A quantum dot of 24 unit cubes in three layers

Layer 1:
· A B C D
E F G · ·
H I J · ·

Layer 2:
· K L M N
O P Q · ·
R S T · ·

Layer 3:
· · · · ·
U V · · ·
· W X · ·

Layers are stacked along z, with x to the right and y up the page. Bound the lowest eigenvalue λ of the continuum −∇² in the union of A to X, with ψ = 0 on its surface. Where is the coarse lower bound's slack?

Bounds are rounded outwards (lower ones down, upper ones up). Gaps come from the printed bounds.

Enlarging the dot lowers λ, so the enclosing 5×3×3 box gives λ ≥ π²(1/25 + 1/9 + 1/9) ≥ 2.588. The ball of the same volume 24, with a radius just under 1.7895, lies lower too (Faber–Krahn), so λ ≥ π²/1.7895² ≥ 3.082. Along a wall-to-wall chord of length ℓ, the kinetic energy is at least π²/ℓ² per unit probability. Summed over the axis-parallel chords through a point, 1/ℓ² is 1/9 + 1/9 + 1/9 = 1/3 in F, I, J, P, S and T; 1/16 + 1/9 + 1/4 = 61/144 in A, B, K and L; 1/9 + 1/9 + 1/4 = 17/36 in E, G, O and Q; 1/9 + 1/4 + 1/4 = 11/18 in H, R, V and W; 1/16 + 1/4 + 1 = 21/16 in C, D, M and N; 1/9 + 1/4 + 1 = 49/36 in U and X. So λ ≥ π²/3 ≥ 3.289.

A plane section, which costs at least its own lowest level (certified separately), can replace two of the chords. Each cube then pays for its section and for the chord normal to it.

normal | sections and their lower bounds | a cheapest cube | λ ≥
x | AFIKPSVW 2.72; BGJLQTX 3.47; EHORU 4.69; CM, DN 12.33 | A: 2.72 + π²/16 | 3.33
y | EFGOPQUV, HIJRSTWX 2.72; ABCDKLMN 3.08 | F: 2.72 + π²/9 | 3.81
z | ABCDEFGHIJ, KLMNOPQRST 2.68; UVWX 8.58 | E: 2.68 + π²/9 | 3.77

The inscribed 2×3×2 box ABFGIJKLPQST gives λ ≤ 11π²/18 ≤ 6.032. A better trial state mixes the normalized ground states of four boxes, each extended by zero: u₁ on ABFGIJKLPQST (2×3×2, level 6.032), u₂ on EFGHIJOPQRST (3×2×2, level 6.032), u₃ on EFOPUV (2×1×3, level 13.44) and u₄ on FIPSVW (1×2×3, level 13.44). Where they overlap, (∫uᵢuⱼ, ∫∇uᵢ·∇uⱼ) is (0.656, 3.06) for u₁u₂; (0.184, −0.0506) for u₁u₃; (0.394, 1.84) for u₁u₄ and u₂u₃; (0.580, 2.71) for u₂u₄; (0.360, 2.18) for u₃u₄. These are rounded to the safe side, and ψ = 10u₁ + 9u₂ + 2u₃ + u₄ has ∫ψ² ≥ 345.384 and ∫|∇ψ|² ≤ 1868.308, so λ ≤ 5.410.

Hersch's method gives each shared face its own number p, and adds p∫ψ² over that face to the energy on one side and −p∫ψ² on the other, which changes nothing in total. Each cube then separates into intervals with these Robin coefficients at their ends (∞ at walls), and λ is at least the lowest cube's level. The table gives each interval's two coefficients and its ground state, with rounded constants and coordinates measured within the cube, and adds up the exact levels, each rounded down.

cube | x ends: ground state | y | z | level ≥
A | (∞, 0.3): sin(1.74x) | (−1.1, ∞): sinh(0.553(1−y)) | (∞, −0.3): sin(1.35z) | 3.03 − 0.31 + 1.82 = 4.54
B | (−0.3, 2.8): sin(0.938(1−x) + 0.32) | (−0.5, ∞): sin(1.17(1−y)) | (∞, −0.1): sin(1.50z) | 0.87 + 1.35 + 2.26 = 4.48
C | (−2.8, 2.8): exp(−2.8x) | (∞, ∞): sin(πy) | (∞, 0): sin(πz/2) | −7.84 + 9.86 + 2.46 = 4.48
D | (−2.8, ∞): sinh(2.78(1−x)) | (∞, ∞): sin(πy) | (∞, 0): sin(πz/2) | −7.72 + 9.86 + 2.46 = 4.60
E | (∞, −1.1): sinh(0.553x) | (0.2, ∞): sin(1.69(1−y)) | (∞, −0.2): sin(1.43z) | −0.31 + 2.85 + 2.05 = 4.59
F | (1.1, 0.3): cos(1.07x − 0.80) | (0.4, 1.1): cos(1.12y − 0.34) | (∞, −0.2): sin(1.43z) | 1.14 + 1.25 + 2.05 = 4.44
G | (−0.3, ∞): sin(1.35(1−x)) | (0.5, 0.5): cos(0.960y − 0.48) | (∞, −0.3): sin(1.35z) | 1.82 + 0.92 + 1.82 = 4.56
H | (∞, −0.6): sin(1.05x) | (∞, −0.2): sin(1.43y) | (∞, −0.5): sin(1.17z) | 1.10 + 2.05 + 1.35 = 4.50
I | (0.6, 0.6): cos(1.04x − 0.52) | (∞, −0.4): sin(1.26y) | (∞, −0.3): sin(1.35z) | 1.08 + 1.59 + 1.82 = 4.49
J | (−0.6, ∞): sin(1.05(1−x)) | (∞, −0.5): sin(1.17y) | (∞, −0.2): sin(1.43z) | 1.10 + 1.35 + 2.05 = 4.50
K | (∞, 0.4): sin(1.79x) | (−1.5, ∞): sinh(1.29(1−y)) | (0.3, ∞): sin(1.74(1−z)) | 3.20 − 1.66 + 3.03 = 4.57
L | (−0.4, 2.8): sin(0.834(1−x) + 0.29) | (−0.6, ∞): sin(1.05(1−y)) | (0.1, ∞): sin(1.63(1−z)) | 0.69 + 1.10 + 2.66 = 4.45
M | (−2.8, 2.8): exp(−2.8x) | (∞, ∞): sin(πy) | (0, ∞): cos(πz/2) | −7.84 + 9.86 + 2.46 = 4.48
N | (−2.8, ∞): sinh(2.78(1−x)) | (∞, ∞): sin(πy) | (0, ∞): cos(πz/2) | −7.72 + 9.86 + 2.46 = 4.60
O | (∞, −1.1): sinh(0.553x) | (0.6, ∞): sin(1.88(1−y)) | (0.2, 1.7): cos(1.15z − 0.17) | −0.31 + 3.53 + 1.31 = 4.53
P | (1.1, 0.7): cos(1.24x − 0.73) | (0.4, 1.5): cos(1.21y − 0.32) | (0.2, 2): sin(1.20(1−z) + 0.54) | 1.53 + 1.46 + 1.43 = 4.42
Q | (−0.7, ∞): sin(0.921(1−x)) | (0.1, 0.6): cos(0.782y − 0.13) | (0.3, ∞): sin(1.74(1−z)) | 0.84 + 0.61 + 3.03 = 4.48
R | (∞, −1): x | (∞, −0.6): sin(1.05y) | (0.5, ∞): sin(1.84(1−z)) | 1.10 + 3.37 = 4.47
S | (1, 0.7): cos(1.21x − 0.69) | (∞, −0.4): sin(1.26y) | (0.3, 1.6): cos(1.18z − 0.25) | 1.47 + 1.59 + 1.39 = 4.45
T | (−0.7, ∞): sin(0.921(1−x)) | (∞, −0.1): sin(1.50y) | (0.2, 1.8): sin(1.17(1−z) + 0.57) | 0.84 + 2.26 + 1.35 = 4.45
U | (∞, −1.8): sinh(1.68x) | (∞, ∞): sin(πy) | (−1.7, ∞): sinh(1.55(1−z)) | −2.82 + 9.86 − 2.42 = 4.62
V | (1.8, ∞): sin(2.25(1−x)) | (0.4, ∞): sin(1.79(1−y)) | (−2, ∞): sinh(1.92(1−z)) | 5.04 + 3.20 − 3.67 = 4.57
W | (∞, 1.7): sin(2.22x) | (∞, −0.4): sin(1.26y) | (−1.6, ∞): sinh(1.43(1−z)) | 4.94 + 1.59 − 2.04 = 4.49
X | (−1.7, ∞): sinh(1.55(1−x)) | (∞, ∞): sin(πy) | (−1.8, ∞): sinh(1.68(1−z)) | −2.42 + 9.86 − 2.82 = 4.62

Hence λ ≥ 4.42, set by P, which beats the planes' 3.81. Subdividing tightens this. Each row below uses the optimal p on its grid for the lower bound, and Rayleigh–Ritz with piecewise triquadratic functions for the upper one. Graded parts grow as 1:3:5 from both ends.

parts per side | numbers p | functions | lower | upper | gap/upper | time
1 | 41 | 89 | 4.49 | 4.89 | 8.2% | 10 ms
2 equal | 452 | 1083 | 4.61 | 4.82 | 4.4% | 60 ms
4 equal | 4112 | 10391 | 4.701 | 4.800 | 2.1% | 1.1 s
4 graded | 4112 | 10391 | 4.725 | 4.794 | 1.4% | 1.1 s
6 graded | 14436 | 37139 | 4.754 | 4.790 | 0.75% | 13 s

With undivided cubes, the best p makes all 24 levels equal, and their Lagrange multipliers act as probabilities. On the best trial state the 24 inequalities have a total slack of 4.790 − 4.49 ≈ 0.30. The shares, uncertified, are:

cube | multiplier | trial probability | slack
P | 23.4% | 22.0% | 35.9%
F | 13.5% | 15.1% | 10.8%
S | 11.5% | 11.6% | 9.6%
Q | 7.8% | 8.2% | 3.5%
I | 6.0% | 7.4% | 0.4%
G | 6.2% | 6.9% | 1.2%
T | 3.8% | 4.0% | 6.0%
O | 4.5% | 3.9% | 6.3%
J | 2.1% | 2.7% | <0.1%
K | 2.9% | 2.6% | 3.4%
E | 2.4% | 2.6% | 1.4%
R | 2.7% | 2.5% | 1.8%
A | 2.4% | 2.3% | 1.6%
L | 2.4% | 2.1% | 2.2%
B | 2.2% | 2.0% | 2.0%
H | 1.9% | 1.9% | 0.3%
V | 1.9% | 1.0% | 6.2%
W | 1.3% | 0.7% | 4.5%
U | 0.5% | 0.2% | 1.1%
X | 0.4% | 0.2% | 1.3%
the other four together | 0.2% | 0.1% | 0.5%